Josephson array at offset charge 1/2 on the maple-leaf lattice: moment bootstrap

On the infinite maple-leaf lattice (the 3.3.3.3.6 tiling, whose bonds form disjoint hexagons, disjoint triangles and dimers), each site has a phase θ and an integer charge n = −i∂/∂θ. A site has 2 hexagon bonds, 2 triangle bonds and 1 dimer bond. With ν = n − 1/2 and θ_ij = θ_i − θ_j,
H = ½ Σ ν_i² + (1/8) Σ_⟨ij⟩ ν_i ν_j − 0.1 Σ_hexagon cos θ_ij − 0.1 Σ_triangle cos θ_ij − 0.2 Σ_dimer cos θ_ij.
Bound the ground-state energy per site, e.

Bounds and proved ranges are rounded outwards (lower ends down, upper ends up). Gaps come from the rounded bounds.

A first lower bound is an uncertainty relation. Let C + iS = 0.1 Σ_hexagon exp i(θ − θ_j) + 0.1 Σ_triangle exp i(θ − θ_j) + 0.2 exp i(θ − θ_dimer) around a site, so that C² + S² ≤ 0.36. For A = ν − i(5/4)S, A†A ≥ 0 reads ν² ≥ (5/4)C − (25/16)S². Using 2ν_i ν_j ≥ −ν_i² − ν_j², a site's energy is at least (3/16)ν² − ½C ≥ (75/256)C² − (17/64)C − 27/256, so e ≥ −0.166. Using instead ν² ≥ 1/4 and C ≤ 0.6 gives −0.253125.

Trial states give the upper bounds 0.0255 from a mean-field product with ⟨n⟩ = 0.50 and |⟨exp iθ⟩| = 0.64; 0.0135 from a product of clusters of 4 sites.

The bootstrap works with the moments of a large periodic lattice's ground state, which stays a ground state when averaged over the space group, complex conjugation, the global phase and (θ, ν) → (−θ, −ν). Let 1 be a neighbour of site 0 across a hexagon bond, 2 be a neighbour across a triangle bond and 3 be a neighbour across a dimer bond, and average over the choices. Products are Weyl-ordered. Then
e = ½⟨ν²⟩ + (1/8)⟨ν₀ν₁⟩ + (1/8)⟨ν₀ν₂⟩ + (1/16)⟨ν₀ν₃⟩ − 0.1⟨cos(θ₀ − θ₁)⟩ − 0.1⟨cos(θ₀ − θ₂)⟩ − 0.1⟨cos(θ₀ − θ₃)⟩.
Minimizing this under constraints that the ground state obeys gives a lower bound. For any operators O, the matrix ⟨O†O′⟩ is positive (positivity), and ⟨[H, O]⟩ = 0 (stationarity). As no O can lower the energy, the matrix G(O, O′) = ½⟨O†[H, O′] + O′†[H, O]⟩ is positive too (stability). For example,
G(ν, ν) = 0.1⟨cos(θ₀ − θ₁)⟩ + 0.1⟨cos(θ₀ − θ₂)⟩ + 0.1⟨cos(θ₀ − θ₃)⟩
G(exp(iθ), exp(iθ)) = 1/2

The first rung is positivity for the operators 1, ν₀, and ν_j and exp ±iθ_0j for the 5 neighbours j of site 0. Later rungs add stationarity and stability, which grow with the moments in use, and these groups of operators (not counting any that the first rung has):
phases (30 operators): exp iθ within three steps
far (41 operators): ν and exp iθ_ij on bonds with an end within one step
two-step (38 operators): exp iθ_ik for two-step paths ijk that contain site 0
doubles (10 operators): exp 2iθ_ij on bonds at site 0
kicks (32 operators): exp iθ_i times 1, ν_i, ν_j or exp iθ_ij on the same bonds
currents (20 operators): ν_i exp ±iθ_ij there
integers: ⟨O†N(N − 1)O′⟩ is positive for phase factors O, as N = n₀ or n₀ + n_j is a whole number
Each dual certificate is checked in interval arithmetic. Its residual is controlled by a priori bounds from ⟨ν²⟩ ≤ 2.7, which holds because e is at most the energy of n = 0.

Each row keeps the earlier constraints. Where there was a choice, the first column shows the gap that each candidate would leave, and the best was taken. Gaps to 0.0135 are relative to the best trial state's gain over the state n = 0, which is 13/64 − 0.0135 ≈ 0.1896.
gap if added | added | moments | largest matrix | e ≥ | gap | seconds (other candidates excluded)
– | first rung | 30 | 17 | −0.0827 | 51% | 0.02
phases 51%, far 47%, two-step 44%, doubles 41%, kicks 35%, currents 35%, integers 44%, stationarity 51%, stability 51% | kicks | 137 | 32 | −0.0525 | 35% | 0.04
phases 33%, far 34%, two-step 34%, doubles 35%, currents 35%, integers 27%, stationarity 34%, stability 34% | integers | 283 | 32 | −0.0376 | 27% | 0.1
phases 24%, far 24%, two-step 26%, doubles 27%, currents 24%, stationarity 26%, stability 27% | currents | 301 | 37 | −0.0319 | 24% | 0.1
phases 21%, far 19%, two-step 20%, doubles 23%, stationarity 24%, stability 24% | far | 746 | 78 | −0.0216 | 19% | 0.5
phases 18%, two-step 18%, doubles 18%, stationarity 18%, stability 19% | two-step | 1508 | 108 | −0.0197 | 18% | 2
phases 17%, doubles 17%, stationarity 17%, stability 18% | doubles | 1717 | 118 | −0.0191 | 17% | 2
phases 17%, stationarity 17%, stability 17% | stationarity | 1717 | 118 | −0.0188 | 17% | 3
phases 17%, stability 17% | stability | 4969 | 118 | −0.0184 | 17% | 86
– | phases | 6627 | 118 | −0.0183 | 17% | 180
The last rung has 415 stationarity equations. Its gap is 28% without integers, 22% without currents, 19% without far, 18% without two-step and still 17% without any one of doubles, stationarity, stability, kicks or phases.

Some optimal moments of the first and last rungs follow. They are uncertified, and quantities at an optimum use their unrounded values. Extremizing a moment on the last rung, with the energy held below the best trial state's, proves a range for it. A dash marks a first-rung moment that isn't in e, or a range that wasn't calculated.
moment | first rung | last rung | proved range
⟨ν²⟩ | 0.13 | 0.30 | 0.25 to 0.44
⟨cos(θ₀ − θ₁)⟩ | 0.47 | 0.47 | 0.14 to 0.58
⟨cos(θ₀ − θ₂)⟩ | 0.46 | 0.48 | 0.15 to 0.57
⟨cos(θ₀ − θ₃)⟩ | 0.485 | 0.507 | –
⟨ν₀ν₁⟩ | −0.025 | −0.076 | –
⟨cos(2θ₀ − 2θ₁)⟩ | – | 0.033 | –
In all, −0.0183 ≤ e ≤ 0.0135.

With kicks, integers, currents, far and two-step added, at other Josephson couplings:
factor | e ≥ | trial state's e | ⟨ν²⟩
1/4 | 0.069 | 0.087 | 0.249 to 0.309
1/2 | 0.044 | 0.072 | 0.24 to 0.38
2 | −0.181 | −0.137 | 0.26 to 0.69
4 | −0.576 | −0.517 | 0.36 to 1.03